Quantum bond vibrations in a C₁₅H₁₁ skeleton with one four-membered ring, one seven-membered ring and one eight-membered ring

In a Su–Schrieffer–Heeger model without Coulomb terms, 15 π electrons in all, each of spin ½, move on 15 carbon atoms, bonded along 1–2–3–4–5–6–7–8–9–10–11–12–13–1, 4–10, 7–15–14–8. The one-electron matrix h has −t on each of the 17 bonds, and each t is the coordinate of its own untruncated oscillator, with the potential (t − 1)²/κ and the quantum ω. In units of an unstrained bond's hopping, κ = 0.5 and ω = 0.05. Enclose the ground energy E, counted from the free oscillators' zero-point energy.

Bounds are rounded outwards (lower ones down, upper ones up), and both terms of a bond's energy are rounded so as to lower it. The tables' gaps come from the printed numbers.

At t = 1, det(x + h) = x(x¹⁴ − 17x¹² + 111x¹⁰ − 352x⁸ − 2x⁷ + 564x⁶ + 10x⁵ − 425x⁴ − 12x³ + 119x² − 6). The occupied Hückel levels are −2.410, −2.065, −1.627, −1.550, −1.197, −0.624, −0.258, 0, the last singly, which before rounding give −19.463. A Lewis structure that doubles 1–13, 3–4, 5–6, 7–15, 8–14, 9–10, 11–12, at t = 1.5, gives E ≤ −7·2.5 = −17.5.

At any geometry the electrons' energy is at least −tr|X|, with X = h − μ, and tr|X| ≤ tr(A + XA⁻¹X)/2 for every matrix A > 0. That is quadratic in the t's, so H lies above a set of softened harmonic oscillators. For μ = 0 and a diagonal A, each atom adds −A/2. A bond gains −ct², with c the mean of 1/A on its two atoms, and its ground energy is −c/(1 − κc) + (ω/2)(√(1 − κc) − 1).
A = 2, as in McClelland's bound, gives E ≥ −15·1 − 17(0.6667 + 0.0034) = −26.3917. Better, take A = 1.9 on the eleven atoms with two bonds and 2.3 on the four atoms with three bonds:
seven bonds of type 2–2: c = 10/19, 1 − κc = 14/19, energy −0.7143 − 0.0036
eight bonds of type 2–3: c = 210/437, 1 − κc = 332/437, energy −0.6326 − 0.0033
two bonds of type 3–3: c = 10/23, 1 − κc = 18/23, energy −0.5556 − 0.0029
So E ≥ −(11·1.9 + 4·2.3)/2 − 7·0.7179 − 8·0.6359 − 2·0.5585 = −26.2795.

From above, relaxing the bonds to t = 1 + κp, with p the bond order, moves the levels to −3.06, −2.62, −2.11, −2.03, −1.58, −0.89, −0.41, 0.01, at an elastic cost of 2.977. From the unrounded levels, that determinant gives E ≤ −22.398, and mixing in states with one phonon and one electron–hole pair gives E ≤ −22.428 (40 ms). The tables give upper minus lower bound relative to the upper bound's gain over Hückel, here 2.965. The choice A = |X|, with μ at the Fermi level, makes the inequality exact at one geometry, but here μ lies on the half-filled level, so |X| is singular. The first two rows are worked above, and the last bound is a separate certificate with a full matrix A.
A | E ≥ | gap
a number | −26.3917 | 134%
by number of bonds | −26.2795 | 130%
optimized (30 ms) | −22.653 | 7.6%

The optimized A leaves frequencies of 0.18 to 0.89 times ω. Against the determinant it loses 0.255, 40% of that in the potential's minimum and 60% in zero-point energy, while the phonon admixture gains 0.030. Uncertified:
bonds | relaxed t | mean t in the lower bound
1–2 | 1.25 | 1.26
1–13, 4–5, 8–9 | 1.36 | 1.35
2–3 | 1.38 | 1.38
3–4 | 1.21 | 1.22
4–10 | 1.20 | 1.20
5–6 | 1.26 | 1.27
6–7 | 1.38 | 1.37
7–8 | 1.16 | 1.16
7–15 | 1.18 | 1.18
8–14 | 1.19 | 1.19
9–10 | 1.27 | 1.28
10–11 | 1.28 | 1.27
11–12 | 1.34 | 1.34
12–13 | 1.27 | 1.27
14–15 | 1.39 | 1.38

one change | range of relaxed t | E ≥, optimized A | E ≤ | gap
ω = 0.03 | as above | −22.590 | −22.416 | 5.9%
ω = 0.3 | as above | −23.277 | −22.544 | 24%
ω = 0.5 | as above | −23.693 | −22.615 | 34%
ω = 1 | as above | −24.607 | −22.749 | 57%
κ = 0.1 | 1.03 to 1.07 | −20.125 | −20.051 | 13%
κ = 0.2 | 1.07 to 1.15 | −20.758 | −20.642 | 9.8%
κ = 0.3 | 1.10 to 1.23 | −21.388 | −21.235 | 8.6%
κ = 1.2 | 1.33 to 2.04 | −27.229 | −26.708 | 7.2%
κ = 1.5 | 1.38 to 2.34 | −29.253 | −28.593 | 7.2%